Proving the ground-state spin of a seven-site cluster with 14 bonds as a site energy varies

The seven sites have one orbital each, and the 14 bonds are 1–2–…–7, 1–4, 1–7, 2–5, 2–6, 2–7, 3–6, 4–6 and 4–7. The Hamiltonian is H = −t Σ hᵢⱼ + U Σ nᵢ↑nᵢ↓, where hᵢⱼ = Σσ (c†ᵢσ cⱼσ + h.c.) hops along a bond. Here t = −1 and U = 4, so energies are in units of |t|.

Let H(λ) be this Hamiltonian with the energy of site 7 lowered by λ. E(S) is the finite model's lowest energy with six electrons and total spin S. Which spin is lowest at each point of 0.5 ≤ λ ≤ 3?

Lower bounds are rounded down, intervals where the spin is proved are rounded inwards, and those that contain a crossing outwards. Percentages come from the printed intervals.

Values on a grid prove nothing in between, but each E is a minimum of functions linear in λ, and so is concave. It therefore lies above the chord through any two lower bounds, between their points, and below the straight line ⟨H(λ)⟩ of any one trial state, whose slope is that state's occupation of the shifted sites, with a minus sign. The lower bounds below come from verified Cholesky factorizations (the numbers of multiplets are 490 for S = 0 and 588 for S = 1; 0.9 s in all), and the lines from the lowest state at each point, rounded upwards.

λ | E(0) ≥ | line above E(0) | E(1) ≥ | line above E(1) | other spins ≥
0.5 | −6.4161 | −5.8558 − 1.1204λ | −6.5018 | −5.9882 − 1.027λ | −5.6946
1.5 | −7.6072 | −5.7059 − 1.2674λ | −7.6161 | −5.8158 − 1.2001λ | −6.5671
1.62 | −7.7605 | −5.675 − 1.2873λ | −7.7613 | −5.7837 − 1.2206λ | −6.6870
1.7 | −7.8640 | −5.6526 − 1.3007λ | −7.8595 | −5.761 − 1.2343λ | −6.7674
2 | −8.2620 | −5.5573 − 1.3522λ | −8.2376 | −5.6657 − 1.2858λ | −7.0736
3 | −9.7011 | −5.1296 − 1.5237λ | −9.6084 | −5.2459 − 1.4541λ | −8.3048

The lines above E(0) from λ = 2 and 3 meet at λ ≈ 2.49388, at a height of −8.9295. The nearest rival chord, under E(1), is at −8.9146 there and clears both ends too, so S = 0 on that whole interval. Between λ = 2 and 1.7, the chord under E(1) minus the line −5.5573 − 1.3522λ above E(0) goes from 0.0241 to −0.00346, which gives S = 0 from 2 down to 1.738. The points were chosen one at a time, each near the middle of a long stretch that was still open. Using every interval's chords and the lines from its two ends, they decide this much:

point added | proved | share of the range left open
0.5 and 3 | S = 1 on (0.5, 0.79); S = 0 on (2.68, 3) | 76%
2 | S = 1 on (0.5, 0.92); S = 0 on (1.88, 3) | 38%
1.5 | S = 1 on (0.5, 1.57); S = 0 on (1.78, 3) | 8.4%
1.7 | S = 1 on (0.5, 1.6); S = 0 on (1.65, 3) | 2.0%
1.62 | S = 1 on (0.5, 1.627); S = 0 on (1.635, 3) | 0.32%

The triplet and the singlet cross somewhere in 1.627 ≤ λ ≤ 1.635. At λ = 1.62 their lines' slopes are −1.2206 and −1.2873, so raising λ favours the singlet.